Weighted cluster bounds for the Kondo–Hubbard model on the simple cubic lattice at n = 1

Spin-½ electrons move on an infinite three-dimensional lattice. Each site i also has a localized spin ½, labelled i′. The bond vectors, in the lattice basis, are (1,0,0), (0,1,0), (0,0,1). Each site has six bonds.

  H = −Σ_bonds t T_ij + Σ_sites [(U/2) q_i² + J_K S_i·S_i′],

with T_ij = Σ_σ (c†_iσ c_jσ + h.c.), q_i = n_i − 1 and S_i the spin at i. Here t = 1, U = 16 and J_K = −8. There is n = 1 electron per site, and e is the ground-state energy per site. How well do clusters of 2 to 6 sites, and stars, bound e from below?

Bounds are rounded outwards (lower ones down, upper ones up), and levels are rounded down unless marked “about”. Unless stated otherwise, gaps and percentages come from the printed numbers.

Single bonds. Sharing each site's terms equally among its bonds writes H as a sum of two-site operators h.
  3 per cell: h = −T_12 − (4/3)(S_1·S_1′ + S_2·S_2′) + (4/3)(q_1² + q_2²). With N = 0 to 4 electrons the lowest levels are 8/3, 0, −1.4505, 0 and 8/3.
The minima add, so e ≥ 3 × (−1.4505) = −4.3515.

Stars. Give each site its own terms and half of each of its bonds. Its neighbours then enter through a single orbital 2, with hopping ½√(Σt²).
  Σt² = 6 × 1², so h = −√1.5 T_12 − 8 S_1·S_1′ + 8 q_1², with lowest levels 8, 3 − 0.5√106 ≥ −2.1479, −2.4386, 3 − 0.5√106 ≥ −2.1479 and 8 for N = 0 to 4.
So e ≥ −2.4386.

Upper bounds come from trial states. Uncorrelated sites, filled at random so as to minimize just the on-site terms, have energy −2. A Fermi sea among frozen local spins (hardly any net spin) gives e ≤ −2.2920. Separate rods holding 1/2 of the bonds, in matrix-product states of bond dimension 50, give e ≤ −2.1654. A gap is the distance from a lower bound to −2.2920, relative to the energy −2 + 2.2920 = 0.2920 gained over the uncorrelated sites.

Anderson's clusters. Averaging a ground state over the lattice's symmetries keeps its energy and gives equivalent terms equal means. So if a cluster operator h has the same total coefficient, for each type of term, as one cell of H, then e = ⟨h⟩, which is at least the lowest level λ of h over all sectors of particle number and Sᶻ. Particle–hole symmetry makes a chemical potential unnecessary. A cluster's means refer to the lowest state of h, or to a mixture if there are several. The table gives the lower bound on e when each total is shared equally, and when the shares are optimized. Sites are named by position, so 100 is the site at (1,0,0).
row | sites | shape | bonds | largest sector | equal weights | optimized | gap | seconds
(a) | 000 001 010 | path | 2 | 56 | −3.5327 | −3.2239 | 319% | <0.1
(b) | 000 001 010 011 | 4-ring | 4 | 346 | −3.0037 | −3.0037 | 244% | <0.1
(c) | 000 001 010 100 | star | 3 | 346 | −3.2746 | −2.8287 | 184% | 0.2
(d) | 000 001 010 011 100 | 4-ring, one dangling site | 5 | 2252 | −2.9753 | −2.7797 | 167% | 2
(e) | 001 010 011 012 021 | star | 4 | 2252 | −3.1463 | −2.6264 | 115% | 1
(f) | 000 001 010 011 100 101 | two 4-rings | 7 | 15184 | −2.8454 | −2.7182 | 146% | 61
(g) | 001 010 011 012 021 111 | star | 5 | 15184 | −3.0675 | −2.5034 | 72% | 52
With equal weights (e) and (g) each lose to some smaller cluster. Optimized, (c) with 4 sites beats every equal-weight row. At equal size, optimized (c) beats (b), (e) beats (d) and (g) beats (f) despite having fewer bonds. No row reaches the star bound.

Number the sites as listed, from 1. Row (a) has bonds 12 13. Its optimized weights round to
  h = −3(T_12 + T_13)/2 − 5.89 S_1·S_1′ − 2.11(S_2·S_2′ + S_3·S_3′)/2 + 7.84 q_1² + 0.16(q_2² + q_3²)/2.
With 0, 1, 2, … electrons the lowest levels are about 8.00, −1.79, −2.92, −3.224, −2.92, −1.79, 8.00. The proved minimum gives e ≥ −3.2239.

Row (c) has bonds 12 13 14. Its optimized weights round to
  h = −3(T_12 + T_13 + T_14)/3 − 5.99 S_1·S_1′ − 2.01(S_2·S_2′ + S_3·S_3′ + S_4·S_4′)/3 + 7.77 q_1² + 0.23(q_2² + q_3² + q_4²)/3.
The levels are about 8.00, −1.59, −2.38, −2.61, −2.829, −2.61, −2.38, −1.59, 8.00. The proved minimum gives e ≥ −2.8287.

Row (d) has bonds 12 13 15 24 34. Its optimized weights round to
  h = −1.86(T_12 + T_13)/2 − 0.75 T_15 − 0.39(T_24 + T_34)/2 − 5.16 S_1·S_1′ − 2(S_2·S_2′ + S_3·S_3′)/2 − 0.06 S_4·S_4′ − 0.78 S_5·S_5′ + 6.57 q_1² + 1.23(q_2² + q_3²)/2 + 0.47 q_4² − 0.27 q_5².
The levels are about 8.00, −0.17, −1.48, −2.29, −2.777, −2.780, −2.777, −2.29, −1.48, −0.17, 8.00. The proved minimum gives e ≥ −2.7797.

Row (e) has bonds 13 23 34 35. In its certificate, h is the sum over rows of the coefficient times the average of the operators.
operators | equal share | mean at equal shares (uncertified) | optimized coefficient, rounded
S_i·S_i′, total −8:
  S_1·S_1′, S_2·S_2′, S_4·S_4′, S_5·S_5′ | 4/5 | 0.23 | −1.96
  S_3·S_3′ | 1/5 | 0.19 | −6.04
q_i², total 8:
  q_1², q_2², q_4², q_5² | 4/5 | 0.06 | 0.27
  q_3² | 1/5 | 0.20 | 7.73
The terms that leave no choice add −3(T_13 + T_23 + T_34 + T_35)/4.
The levels are about 8.00, −1.48, −2.09, −2.27, −2.45, −2.626, −2.45, −2.27, −2.09, −1.48, 8.00. The proved minimum gives e ≥ −2.6264. Equal weights let ⟨q_3²⟩ exceed ⟨q_1²⟩ by 0.14, and the optimum brings both to about 0.06.

Reweighting (e) gains 0.5199, or 61% of its gap at equal weights. By the unrounded bounds of separate runs, reweighting only q_i² gives 95% of that gain and only S_i·S_i′ gives 33%.

The gap 0.3344 of (e) splits among the terms of H by the difference of their uncertified means:
term | coefficient per site | mean in the bound | in the best trial state | part of the gap
T_ij | −3 | 0.43042 | 0.19046 | 0.720
S_i·S_i′ | −8 | 0.23106 | 0.24294 | −0.095
q_i² | 8 | 0.06418 | 0.02785 | −0.291

Result: −2.4386 ≤ e ≤ −2.2920, a gap of 50%. The lower bound comes from the stars, as worked above.